The vertical singlet–triplet gap of cyclooctatetraene, by partitioning

Cyclooctatetraene, C₈H₈, is the planar ring CH–CH–CH–CH–CH–CH–CH–CH, numbered 1 to 8 in that order. The ring atoms lie on a circle in the yz plane, with z pointing from its centre to the middle of C1–C2 and numbers increasing from +z towards +y, and outside bonds are radial. Its bonds, and their symmetric copies, are C1–C2 = 1.35, C2–C3 = 1.47 and C–H = 1.09 Å. Ĥ is the Coulomb Hamiltonian of 8 π electrons (48 more are frozen) in 8 orbitals: π₁² π₂² π₃² π₄² of Hartree–Fock (RHF) in cc-pVDZ, and the 4 virtual π combinations closest to the STO-3G space. Its rounded integrals define a finite-basis problem, not the continuum one. Energies are in mEh, with totals counted from E(RHF) = −307.525 Eh. The Fock levels are π₁ −482, π₂ −401, π₃ −401, π₄ −262, π₅ 113, π₆ 325, π₇ 325 and π₈ 466. Percentages are uncertified weights of vectors in excitations i → a of the RHF determinant (only the largest are listed). The active orbitals are then relaxed to minimize the mean energy of the two states below (CASSCF), and keep their names.

Bound G = E(triplet) − E(singlet) between the lowest states of each spin in these orbitals (labels in D₂h), from growing sets of perturbatively selected configurations. Bounds are rounded outwards. Widths are taken from the printed bounds; other table entries, intermediate steps and diagnostics use unrounded values.

As an exception, the bounds on G come from the printed bounds on the two energies. The Ritz bound U is rounded up.

Each set starts from the heaviest configuration in its spin's lowest state, as found by an untimed diagonalization. The kept configurations give a Ritz bound U, with residual r. Replacing Ĥ's block among the others by anything smaller gives a lower bound, as a small Schur complement. Two choices are a flat floor q, and a scaled diagonal U + κ(D − U), with D each configuration's mean energy. The best q and κ are found from that whole block, and proved by Cholesky factorizations. For small r, the scaled bound is usually about U − e₂/κ, where e₂ = Σr²/(D − U) is the second-order correction.

The singlet (468 ¹Ag states) starts from RHF's occupations. Left outside is a state that is 71% π₄² → π₅², too low for a useful κ. With a residual norm of 271.59 and q = −1, the flat bound is 0.94 − √(1.94² + 271.59²) ≈ −270.7.
kept | ms | U | ‖r‖ | q | flat bound | e₂ | κ | scaled bound | state that limits κ
1 | 56 | 2.9 | 272 | −1 | −270.7 | – | – | – | 71% π₄² → π₅²
5 | 110 | −17.1 | 263 | 42 | −275.6 | 88.7 | 0.15 | −245.3 | 64% π₄² → π₅²
16 | 97 | −64.3 | 207 | 307 | −162.8 | 38.7 | 0.37 | −154.9 | 12% π₂ π₄² → π₅² π₆
42 | 100 | −100.2 | 125 | 347 | −142.0 | 10.1 | 0.42 | −128.2 | 8.8% π₃ π₄² → π₅² π₇
101 | 110 | −108.1 | 85.9 | 368 | −129.0 | 4.29 | 0.46 | −119.3 | 5.4% π₁² π₄ → π₅ π₆ π₇
212 | 200 | −112.1 | 44.5 | 411 | −117.4 | 1.06 | 0.58 | −114.3 | 4.7% π₁² π₄ → π₆ π₇ π₈
With 101 kept, the scaled bound is 5.9 under the uncertified −113.371, and the flat one 16. Plain U − e₂ is no bound: with 5 kept it gives −105.8, above that −113.371.

The triplet (592 ³B₃g states) starts from π₄ → π₅. Its largest second-order terms are 12.8 (π₃ → π₆), 12.8 (π₂ → π₇) and 7.45 (π₂ π₃ → π₅²). With a residual norm of 253.18 and q = 91, the flat bound is 74.74 − √(16.26² + 253.18²) ≈ −179.0.
kept | ms | U | ‖r‖ | q | flat bound | e₂ | κ | scaled bound | state that limits κ
1 | 170 | 58.5 | 253 | 91 | −179.0 | 108 | 0.08 | −168.8 | 43% π₁ → π₅
7 | 160 | 26.4 | 230 | 169 | −150.3 | 66.6 | 0.30 | −116.5 | 33% π₁ → π₅
16 | 160 | −5.3 | 199 | 185 | −146.3 | 39.1 | 0.39 | −95.6 | 6.7% π₁ π₄² → π₅² π₈
50 | 170 | −29.4 | 147 | 216 | −117.5 | 18.5 | 0.46 | −73.1 | 3.0% π₂² π₃² → π₅² π₆ π₇
122 | 190 | −48.5 | 84.8 | 238 | −89.2 | 4.82 | 0.50 | −60.6 | 2.8% π₁ π₂ π₃ π₄ → π₅² π₈²
266 | 410 | −53.1 | 50.2 | 247 | −65.3 | 1.49 | 0.61 | −55.9 | 3.1% π₁² π₃ π₄ → π₅ π₆² π₇
With 122 kept, the scaled bound is 5.6 under the uncertified −55.015, and the flat one 34. Plain U − e₂ is no bound: with 1 kept it gives −49.5, above that −55.015. Ignoring the signs outside the kept 122, as Gershgorin's discs do, would cut κ from 0.50 to −0.41.

Factorizations show that no other symmetry of either spin in this space falls below its bound. Row by row, with the better lower bound, G lies in [−171.7, 329.2], [−99.4, 271.7], [−31.3, 149.6], [27.1, 98.8], [47.5, 70.8] and [56.2, 61.2]. The last is [1.52, 1.67] eV, with a width of 8.6% of the uncertified |G| = 58.36 mEh. In this space the singlet is lower, as row 4 is the first to show.